Bottom of the lowest band, from local energies, in a square lattice with plane group p4gm

A particle in the infinite continuum has H = −∇² + V, where

V = −1.5 C₁ + 0.4 C₂ + 0.6 C₃
C₁ = cos x cos y
C₂ = cos 2x + cos 2y
C₃ = sin 2x sin y − sin x sin 2y

Lengths are in units of a/2π and energies of (2πħ/a)²/2m, for a square of side a. Reciprocal vectors G = (h, j) have integer entries, and |G|² = h² + j². Bound the least energy E₀, which is measured from V's mean.

Bounds are rounded outwards (lower ones down, upper ones up). Percentages come from the printed numbers.

Term by term V ≥ −(1.5×1 + 0.4×2 + 0.6×2) = −3.5, and subdividing the cell proves V ≥ v = −1.18. To improve on E₀ ≥ −1.18, write H = (∇ + ∇S)†·(∇ + ∇S) + ε, with S real and periodic. Here ε = V + ∇²S − |∇S|² is the local energy of exp(−S). The first term is nonnegative and annihilates exp(−S), so min ε ≤ E₀ ≤ max ε (Barta).

Build S from C₁, C₂ and C₃. Each symmetrized wave C below has −∇²C = tC, so its coefficient in ∇Cᵢ·∇Cⱼ is that in CᵢCⱼ times (tᵢ + tⱼ − t)/2.

wave | t | size at most
C₁ | 2 | 1
C₂ | 4 | 2
C₃ | 5 | 2
C₄ = cos 2x cos 2y | 8 | 1
C₅ = cos 3x cos y + cos x cos 3y | 10 | 2
C₆ = sin 3x sin 2y − sin 2x sin 3y | 13 | 2
C₇ = cos 4x + cos 4y | 16 | 2
C₈ = sin 4x sin y − sin x sin 4y | 17 | 2
C₉ = cos 3x cos 3y | 18 | 1
C₁₀ = cos 4x cos 2y + cos 2x cos 4y | 20 | 2

C₁² = 1/4 + (1/4) C₂ + (1/4) C₄, so |∇C₁|² = 1/2 − (1/2) C₄
C₁C₂ = C₁ + (1/2) C₅, so ∇C₁·∇C₂ = 2 C₁ − C₅
C₁C₃ = −(1/4) C₃ + (1/4) C₆, so ∇C₁·∇C₃ = −(1/4) C₃ − (3/4) C₆
C₂² = 1 + 2 C₄ + (1/2) C₇, so |∇C₂|² = 4 − 2 C₇
C₂C₃ = −(1/2) C₃ − (1/2) C₆ + (1/2) C₈, so ∇C₂·∇C₃ = −C₃ + C₆ − 2 C₈
C₃² = 1/2 − (1/2) C₁ − (1/4) C₂ + (1/2) C₅ − (1/4) C₇ − (1/2) C₉ + (1/4) C₁₀, so |∇C₃|² = 5/2 − 2 C₁ − (3/4) C₂ + (3/4) C₇ + 2 C₉ − (5/4) C₁₀

For S = s₁C₁ + s₂C₂ + s₃C₃, ε has mean −0.5 s₁² − 4 s₂² − 2.5 s₃², and its terms include C₁ times −1.5 − 2 s₁ − 4 s₁s₂ + 2 s₃², C₂ times 0.4 − 4 s₂ + 0.75 s₃² and C₃ times 0.6 − 5 s₃ + 0.5 s₁s₃ + 2 s₂s₃.

The coefficients −0.75, 0.1 and 0.12 would make ∇²S cancel V. Tuned for a term-by-term estimate, S = −0.61 C₁ + 0.1 C₂ + 0.12 C₃ gives
ε = −0.26205 − 0.0072 C₁ + 0.0108 C₂ − 0.0126 C₃ + 0.18605 C₄ − 0.122 C₅ − 0.1338 C₆ + 0.0092 C₇ + 0.048 C₈ − 0.0288 C₉ + 0.018 C₁₀.
The waves add up to at most 0.9309 in size, so E₀ ≥ −1.193, which is no better than v.

Tuned for the true minimum, S = −0.48 C₁ + 0.073 C₂ + 0.1 C₃ gives
ε = −0.161516 − 0.37984 C₁ + 0.1155 C₂ + 0.0906 C₃ + 0.1152 C₄ − 0.07008 C₅ − 0.0866 C₆ + 0.003158 C₇ + 0.0292 C₈ − 0.02 C₉ + 0.0125 C₁₀.
At (0, 0), ε ≈ −0.324, and subdivision proves −0.325 ≤ ε ≤ 0.76 everywhere.

Since min ε is concave in S, it can be maximized numerically, and then proved by subdivision. The listed waves join S in order of their terms' sizes in the last ε above. The shortfall is measured from the upper end of −0.2504875 ≤ E₀ ≤ −0.2504874, which Ritz's method and a Schur complement give in 489 fully symmetric functions (the ground state is positive, so it has that symmetry).

waves in S | rounded coefficients of C₁, C₂, C₃ | E₀ ≥ | relative shortfall | time
C₁, C₂ and C₃ | −0.49, 0.074, 0.10 | −0.3171 | 27% | 38 ms
+ C₅, C₆ | −0.50, 0.076, 0.10 | −0.3051 | 22% | 0.1 s
+ C₄, C₈, C₁₀ | −0.56, 0.086, 0.11 | −0.2730 | 9.0% | 0.2 s
+ C₇, C₉ | −0.57, 0.090, 0.11 | −0.2616 | 4.4% | 0.3 s
+ 10 more from the previous row's ε | −0.59, 0.095, 0.11 | −0.2521 | 0.64% | 1.6 s
+ 20 more from the previous row's ε | −0.60, 0.096, 0.11 | −0.250563 | 0.030% | 5.4 s

Add one wave to C₁, C₂ and C₃ and optimize again, for six of the seven others. C₄ with a rounded coefficient of −0.00074 gives E₀ ≥ −0.3135 (removing 5.4% of the shortfall), C₅ with −0.00039 gives −0.3131 (6.0%), C₆ with −0.0015 gives −0.3084 (13%) and C₈ with 0.00024 gives −0.3154 (2.6%). C₉ and C₁₀ each remove little or nothing.

Second-order perturbation theory gives −1.5²×(1/4)/2 − 0.4²×1/4 − 0.6²×(1/2)/5 ≈ −0.3573, which is provably too low, by about 43% of |E₀|.